⁸Li in the p3/2–p1/2 shell model with a surface delta force, spin 0

⁸Li is modelled as one proton and three neutrons outside an inert ⁴He core, in the finite basis of the orbits 0p3/2 and 0p1/2 at ε = 0 and 3 MeV. They interact only through the surface delta force −4πA δ(Ω₁₂), with all radial integrals set to 1 and A = 1.2 MeV for pairs of isospin 0 and 2 MeV for isospin 1. Bound E, the lowest of the 4 levels with spin I = 0.

After allowing for any numerical error, bounds are rounded outwards (lower ones down, upper ones up). Gaps come from the printed numbers, and each set of other percentages is rounded to sum to 100%.

Diagonal elements of the interaction V, in MeV:
p3/2–p3/2, J = 0…3: −4.00, −1.44, −0.80, −1.44
p3/2–p1/2, J = 1, 2: −2.40, −1.44 (T = 0) and 0, −1.60 (T = 1)
p1/2–p1/2, J = 0, 1: −2.00, −1.20
Between J = 0 pairs in p3/2, p1/2, V ≈ [−4.00, −2.83; −2.83, −2.00].

Average over all determinants of protons (p3/2)¹, neutrons (p3/2)³. Pair counts times means of the unrounded V, isospin 0 then 1, are 1.875·(−1.440) + 4.125·(−1.333) for p3/2–p3/2. With Σε = 0, this centroid, taken without regard to spin, is −8.20.

H is the sum over 6 pairs of V + (ε₁ + ε₂)/3, whose lowest eigenvalues, with their (J, T), are at least −5.465 (0, 1), −3.017 (1, 0), −1.836 (2, 1) and −1.441 (3, 0). So E ≥ 6·(−5.465) ≥ −32.79. By Yang's bound one pair state holds at most 4·10/(2·12) = 5/3 pairs, so filling the multiplets gives E ≥ 5·(−5.465) + 1·(−3.017) ≥ −30.35.

Minimizing ⟨H⟩ over two-body density matrices that obey necessary conditions gives a lower bound. Coupled to good angular momentum, the matrix has 15 entries, with ⟨I²⟩ = 0 and ⟨T²⟩ ≥ 2. D, Q and G require ⟨O†O⟩ ≥ 0 for O = aa, a†a† and a†a, and T1 and T2 require ⟨O†O + OO†⟩ ≥ 0 for a†a†a† and a†a†a, in blocks labelled by the rank and isospin of O. Where a row's optimum clearly violates a block not yet imposed, one is named. The last row gives up isospin averaging, to fix exactly Z = 1 valence proton.
conditions | blocks, largest size | E ≥ | gap | violated eigenvalue | time
D | 6, 3 | −23.84 | 240% | G(1, 0): −0.48 | 10 ms
DQ | 12, 3 | −23.84 | 240% | G(1, 0): −0.48 | 10 ms
DG | 14, 4 | −16.17 | 112% | T2(3/2, 1/2): −0.035 | 40 ms
DQG | 20, 4 | −16.17 | 112% | T2(3/2, 1/2): −0.035 | 40 ms
+T1 | 27, 5 | −16.17 | 112% | T2(3/2, 1/2): −0.035 | 60 ms
+T2 | 36, 17 | −15.70 | 104% | – | 80 ms
+sharp Z | 40, 33 | −10.74 | 21% | – | 0.2 s
From above, diagonalization (28 states, 20 ms) gives −9.46. So −10.74 ≤ E ≤ −9.46 MeV, with the lower bound from the +sharp Z row, whose own certificate isn't printed. Gaps to that upper bound are shares of 6.00 MeV, the depth of V's lowest eigenvalue.

In the trial state, the DQG certificate's squares make up its gap of 6.71 MeV (T² 94%, D 4%, G 2%). Of its 8 G blocks, these matter most. Listed, from unrounded values, are the lowest eigenvalue at the DQ optimum, the MeV lost if the block is dropped, its squares' value in the trial state, and the main transitions in its leading square (where that is well determined).
block | eigenvalue | loss | value | transitions
(1, 0) | −0.48 | 3.3 | 0.11 | –
(3, 0) | −0.24 | 1.1 | 0 | 100% p3/2→p3/2
(2, 0) | −0.37 | 0.043 | 0.01 | 73% p1/2→p3/2, 27% p3/2→p1/2

The orbits' occupations (uncertified), and the number of pairs in the fullest J = 0 isotriplet:
optimum | p3/2 | p1/2 | pairs
DQ | 3.03 | 0.97 | 3.97
DQG | 3.44 | 0.56 | 1.96
+T1 | 3.44 | 0.56 | 1.96
+T2 | 3.45 | 0.55 | 1.79
diagonalization | 3.58 | 0.42 | 1.17

The lowest level of each of these spins, with the same H, has these two lower bounds and upper bound:
I | DQG | +T2, proton number fixed exactly | E ≤
0 | −16.17 | −10.74 | −9.46
1 | −15.67 | −11.48 | −9.92
2 | −14.37 | −10.98 | −10.81
3 | −11.53 | −8.86 | −8.79
4 | −6.60 | −4.69 | −4.67
These figures can't order I = 1 against I = 2. Above the I = 2 level, I = 0 lies at 0.07 to 1.52, I = 3 lies at 1.95 to 2.19 and I = 4 lies at 6.12 to 6.31 MeV.